Weighted clusters for the spin-1/2 J–Q model on the diamond-decorated Union Jack lattice, J = (1, 1, 1, 1, 1), Q = 5

Spins 1/2 sit on the infinite Union Jack lattice with every bond replaced by a bonded pair of sites, each joined to both its ends. Its 2D cell has 14 sites (A, B, C1 to C4, D1 to D8), and C1(0,1) is C1 shifted by (0,1) cells. Each cell's 30 bonds form five symmetry classes:
class 1, J₁ = 1: A–C1, A–C1(0,1), A–C2, A–C2(1,0), A–C3, A–C3(1,0), A–C4, A–C4(0,1) (making a connected net)
class 2, J₂ = 1: C1–C4, C2–C3 (making dimers)
class 3, J₃ = 1: A–D1, A–D2, A–D3, A–D4, A–D5, A–D6(1,1), A–D7(1,1), A–D8 (making eight-arm stars)
class 4, J₄ = 1: B–D1(0,−1), B–D2(0,−1), B–D3(−1,0), B–D4(−1,0), B–D5, B–D6, B–D7, B–D8 (making eight-arm stars)
class 5, J₅ = 1: D1–D2, D3–D4, D5–D8, D6–D7 (making dimers)
H = Σ J Sᵢ·Sⱼ − Q Σ R counts each bond once, with Q = 5 and ħ = 1. Each cell has a term R on the rings A–D1–B(0,1)–D2, A–D3–B(1,0)–D4, A–D5–B–D8 and A–D6(1,1)–B(1,1)–D7(1,1). On a ring 1–2–3–4, R = Π₁₂Π₃₄ + Π₁₄Π₂₃, with the singlet projector Πᵢⱼ = 1/4 − Sᵢ·Sⱼ. Bound the ground-state energy per site, e.

Bounds are rounded outwards (lower ones down, upper ones up). Unless stated otherwise, gaps and percentages come from the printed numbers.

Let c₁, c₂, c₃, c₄, c₅ be the means of ⟨S·S⟩ over each class and r that of ⟨R⟩ over the rings. Then e = (4/7)c₁ + (1/7)c₂ + (4/7)c₃ + (4/7)c₄ + (2/7)c₅ − (10/7)r. One bond has S·S = −3/4, 1/4 at total spin 0, 1, with levels −0.75, 0.25. R lies between 0 and 3/2. Term by term, e ≥ −(15/7) × 0.75 − (2/7) × 7.5 = −3.7500.

Any state bounds e from above. These repeat a unit along the given cell vectors, perhaps with commuting or disjoint gates on top, so that interval arithmetic can evaluate them on the infinite lattice.
optimized unit | repeated by | e ≤
14 unentangled spins | (1,0) (0,1) | −1.0357
two 11-site and three 2-site clusters | (1,0) (0,2) | −1.2240
two 11-site and three 2-site clusters joined by four 4-site gates | (1,0) (0,2) | −1.3318

For Anderson's cluster bound, spread one cell's total couplings, 8 for c₁, 2 for c₂, 8 for c₃, 8 for c₄, 4 for c₅ and −20 for r, over the matching terms in a cluster, to make an operator W. Averaged over its symmetry copies, ⟨W⟩ = 14e in the ground state, so e ≥ λ/14 for its lowest eigenvalue λ. The weights can be tuned, and other terms added with weights that cancel over equivalent places, since neither changes that average. These are five of 32 clusters tried with tuned weights, each the best trade-off of bound and simplicity in its size range, except IV, picked as a weaker contrast:
I, a triangle with five of its 15 neighbours: A, D1, D2, B(0,1), C1(0,1), C4(0,1), C2, D5
II, a hexagon with four of its 31 neighbours: A, C1, A(0,−1), D1(0,−1), B, D5, D2(0,−1), C4, D8, D4
III, a hexagon with seven of its 31 neighbours: A, C1, A(0,−1), D1(0,−1), B, D5, D2(0,−1), C4, D8, D4, D3, D4(−1,0), D3(−1,0)
IV, a hexagon with seven of its 31 neighbours: A, C1, A(0,−1), D1(0,−1), B, D8, C4, D5, D2(0,−1), D7, D3(−1,0), D6, D4(−1,0)
V, C1 with its three neighbours and twelve further sites: C1, C4, A, A(0,−1), D4, D5, D2(0,−1), D6(1,0), B, B(1,0), D3, D8, D1(0,−1), D7(1,0), C1(0,1), C1(0,−1)

The table has certified lower bounds on e, with the number of free weights in brackets. The gap is from a row's best bound to the best trial state's energy, relative to 1.1532, that state's depth below the infinite-temperature energy −5/28.
cluster | sites | bonds by class | equal weights | tuned weights | added pair terms | added four-site terms | gap | seconds
I | 8 | 3+1+3+2+1 | −2.6627 | −2.3529 (5) | −2.3529 (12) | −2.3529 (58) | 89% | 0.2
II | 10 | 4+1+5+4+2 | −2.0734 | −1.9041 (12) | −1.9034 (28) | not run | 50% | 0.3
III | 13 | 4+1+6+6+4 | −2.1038 | −1.6675 (9) | −1.6533 (19) | not run | 28% | 2
IV | 13 | 4+1+4+8+4 | −2.1670 | −1.9096 (2) | −1.8389 (7) | not run | 44% | 0.6
V | 16 | 6+1+8+8+4 | −1.7848 | −1.7583 (4) | −1.7583 (12) | not run | 37% | 14
On III, tuned weights close 57% of the gap from −2.1038 and added pair terms 1.8%. The 13 sites of III beat the 16 of V by 0.105.

Number the sites of III from 1 to 13. Each row's terms share its weight evenly.
for | terms | equal weight | mean in a ground state of that W | tuned weight
c₁ | 1–2, 1–8 | 4 | 0.000 | 5.3
c₁ | 2–3, 3–8 | 4 | 0.000 | 2.7
c₂ | 2–8 | 2 | −0.750 | 2
c₃ | 1–6, 1–9 | 8/3 | −0.500 | 0.1
c₃ | 1–10, 1–11 | 8/3 | 0.000 | 16.2
c₃ | 3–4, 3–7 | 8/3 | −0.500 | −8.3
c₄ | 4–5, 5–7 | 8/3 | −0.336 | 0.9
c₄ | 5–6, 5–9 | 8/3 | −0.336 | −5.9
c₄ | 5–12, 5–13 | 8/3 | 0.000 | 13
c₅ | 4–7 | 1 | 0.250 | 0.3
c₅ | 6–9 | 1 | 0.250 | 0.4
c₅ | 10–11 | 1 | −0.750 | 2.7
c₅ | 12–13 | 1 | −0.750 | 0.6
r | 1–6–5–9 | −10 | 1.125 | −12.6
r | 3–4–5–7 | −10 | 1.125 | −7.4
Equal weights let c₅ be −0.750 on 12–13 but 0.250 on the equivalent 6–9. Tuning gives these two terms the weights 0.60 and 0.40, and both means become 0.250 in a mixture of the tuned W's lowest states. For total Sᶻ = 1/2, 3/2, 5/2, 7/2, 9/2, W's lowest levels are −23.3451, −23.3451, −23.3451, −23.3441, −21.4998, and no other sector goes below the least of them. With these rounded weights, interval Cholesky factorization proves W ≥ −23.3451, so e ≥ −1.6676. The table's −1.6675 comes from a separate certificate, with the weights tuned to seven decimals.

That optimum still tells apart operators that the lattice makes equivalent. Added terms equalize the sets (a), (b) and (c) in turn, each the best of up to four tried, using five of the ten further free weights.
set | added terms | mean just before its turn | weight
(a) | S·S on 4–6, 7–9 | 0.174 | −3.28
(a) | S·S on 6–13, 9–12 | 0.207 | 3.28
(b) | S·S on 1–4, 1–7 | −0.121 | −0.56
(b) | S·S on 1–12, 1–13 | −0.107 | 1.78
(b) | S·S on 3–6, 3–9 | −0.225 | −1.09
(b) | S·S on 3–10, 3–11 | −0.295 | −0.13
(c) | S·S on 4–9, 6–7 | 0.165 | −3.28
(c) | S·S on 6–12, 9–13 | 0.195 | 3.28
The 15 earlier weights are now 5.68, 2.32, 2, 0.42, 15.72, −8.14, 0.11, −4.84, 12.73, 0.93, −0.96, 3.07, 0.96, −12.04, −7.96. With this rounding, W ≥ −23.1525, so e ≥ −1.6538, a gain of 0.0138. With unrounded weights, the three steps bring 54.5%, 26.5% and 19.0% of the gain. The table's −1.6533 comes from a separate certificate, with all 19 free weights tuned to seven decimals.

The best lower bound is the table's entry for III with added pair terms, whose certificate isn't printed. So −1.6533 ≤ e ≤ −1.3318, which is 0.2961 to 0.6176 below the unentangled state's −1.0357.
uncertified mean | optimum of cluster III | best trial state | difference × coefficient in e
c₁ | 0.0000 | 0.0000 | 0.0000
c₂ | −0.7500 | −0.7500 | 0.0000
c₃ | −0.3588 | −0.2921 | 0.0381
c₄ | −0.2913 | −0.2921 | −0.0005
c₅ | 0.2500 | 0.2465 | −0.0010
r | 0.8722 | 0.6729 | 0.2847
The last column adds up to 0.3213, which differs from cluster III's gap of 0.3215 owing to rounding.

Retuning cluster III, without added terms, at other values of Q gives these bounds, beside some of its uncertified means:
Q | e ≥ | r
2 | −0.9170 | 0.87
3 | −1.1660 | 0.87
4 | −1.4164 | 0.88
6 | −1.9191 | 0.88
7 | −2.1709 | 0.88
9 | −2.6750 | 0.88
Used as a trial state at another Q, the original ground state has energy e + (−(2/7)r)(Q − 5), which can't be below that row's bound. Since e ≤ −1.3318, Q = 9 gives r ≤ (−2.6750 + 1.3318)/(−8/7) ≤ 1.176 and Q = 2 gives r ≥ (−0.9170 + 1.3318)/(6/7) ≥ 0.483.